Torsional levels of 3-bromo-2-methylpropene

Let φ be the Br–C–C–C(also bonded to H and H) dihedral angle of 3-bromo-2-methylpropene (SMILES C=C(C)CBr). In cm⁻¹, on 2π-periodic functions,

H = −(d/dφ)F(d/dφ) + V, F = 0.788 − 0.001 cos φ + 0.145 cos 2φ,
V = 753 − 22 cos φ + 363 cos 2φ − 537 cos 3φ − 4 cos 4φ + 8 cos 5φ.

V was fitted to MP2/def2-TZVP energies along a relaxed scan (rms error 20 cm⁻¹), and F to the inverse reduced moment of inertia; the rounded numbers define H. Let E₀ < E₁ < … be the levels whose states are even in φ. Bound the ground level E₀ and the spacings above it, and find what they prove about the shape of 3-bromo-2-methylpropene. All claims are about this model, not about experiment.

Bounds, including derived ones, the tabulated min U and any figure marked "at least" or "at most", are rounded outwards (lower ones down, upper ones up). Percentages come from the printed numbers.

Between 0° and 180°, V peaks at 52° (1144.4) and 180° (1663.0). The well at 0° has V = 561.000 and V″ = 3267.00, so its harmonic quantum is √(2·0.932000·3267.00) = 78.036 and its harmonic ground level 600.018. The well at 113° has V = 0.991 and V″ = 5691.89, so its harmonic quantum is √(2·0.687737·5691.89) = 88.482 and its harmonic ground level 45.232.

For any S(φ), Barta's inequality with exp S gives E₀ ≥ min U, where U = V − (FS′)′ − FS′². A cosine series S makes U a polynomial in cos φ, whose minimum is checked by Sturm's theorem.

S = −18.6 cos φ − 11.9 cos 2φ gives U ≈ 406.3 − 383.8 cos φ + 416.2 cos 2φ − 224.5 cos 3φ + 224.6 cos 4φ + 40.0 cos 5φ + 20.5 cos 6φ, with the minima 35.9 at 42° and 28.7 at 113°.

S = −11.65 cos φ − 10.2945 cos 2φ + 3.6305 cos 3φ gives a U with the minima 542 at 0°, 44.607 at 108° and 44.607 at 118°.

S = −17.5042 cos φ − 14.3471 cos 2φ + 1.9944 cos 3φ − 0.5496 cos 4φ gives a U with the minima 44.742 at 45°, 44.739 at 108° and 44.741 at 118°.

cosines in S | best min U found | distance to the upper bound 44.982454, relative to the zero-point energy 44.0 | time
1 | 0.9 | 100% | 60 ms
2 | 28.6 | 37% | 90 ms
3 | 44.60 | 0.87% | 100 ms
4 | 44.73 | 0.57% | 200 ms
6 | 44.971 | 0.026% | 500 ms
8 | 44.98174 | 0.0016% | 800 ms

Excited levels need another argument. Keep cos mφ for m ≤ M. Within the omitted waves H ≥ 0.642m², and only the first 5 of them couple back, so a finite matrix bounds every level from below. That floor passes E₇ only from m ≈ √(599.2/0.642) = 30.6. The upper ends are Ritz values, and the results after this table use M = 56. Rows that would repeat the one above are left out.

M | E₀ | E₇ | time
16 | [−30, 47] | [290, 757] | 10 ms
24 | [44.959, 44.993] | [430, 601] | 20 ms
32 | [44.982437, 44.982467] | [527, 600] | 30 ms
40 | [44.982453, 44.982454] | [599.192874, 599.192875] | 40 ms

In this table Barta's bound with 4 cosines is passed at M = 24. The lowest harmonic level, 45.232, is too high by at least 0.24.

With E₁ in [132.0076, 132.0077], the spacing E₁ − E₀ is 87.025 to 87.026. The same truncation works in the other sector, where the bounds are subtracted before rounding. Among sin mφ, the lowest level is at most 5×10⁻⁹ above E₀. E₀ is about 1099.4 below the lowest peak, at 52°.

Which levels belong to the well at 0°? A Ritz vector's residual, over the certified distance to the neighbouring levels, bounds the error in any probability (Davis–Kahan), here by 3×10⁻⁵. The weights from 0° to 52°, with its symmetric images, are:

level | energy | weight
E₀ | [44.982453, 44.982454] | ≤ 0.001
E₁ | [132.0076, 132.0077] | ≤ 0.001
E₂ | [217.5390, 217.5391] | ≤ 0.001
E₃ | [301.5250, 301.5251] | ≤ 0.001
E₄ | [383.9070, 383.9071] | ≤ 0.001
E₅ | [464.6180, 464.6181] | ≤ 0.001
E₆ | [543.5802, 543.5803] | ≤ 0.001
E₇ | [599.192874, 599.192875] | ≥ 0.999

So E₇ is the first of these levels to lie mostly in that range, and it is below the well's rim, 1144.4. That conformer of 3-bromo-2-methylpropene is 554.21 to 554.22 cm⁻¹ above the ground level. Against the well at 113°, the minima alone would say 560.01, and the harmonic levels 554.79.

Gaps and ratios use the printed bounds unless stated. Intermediate decimals and uncertified values are each rounded from full precision.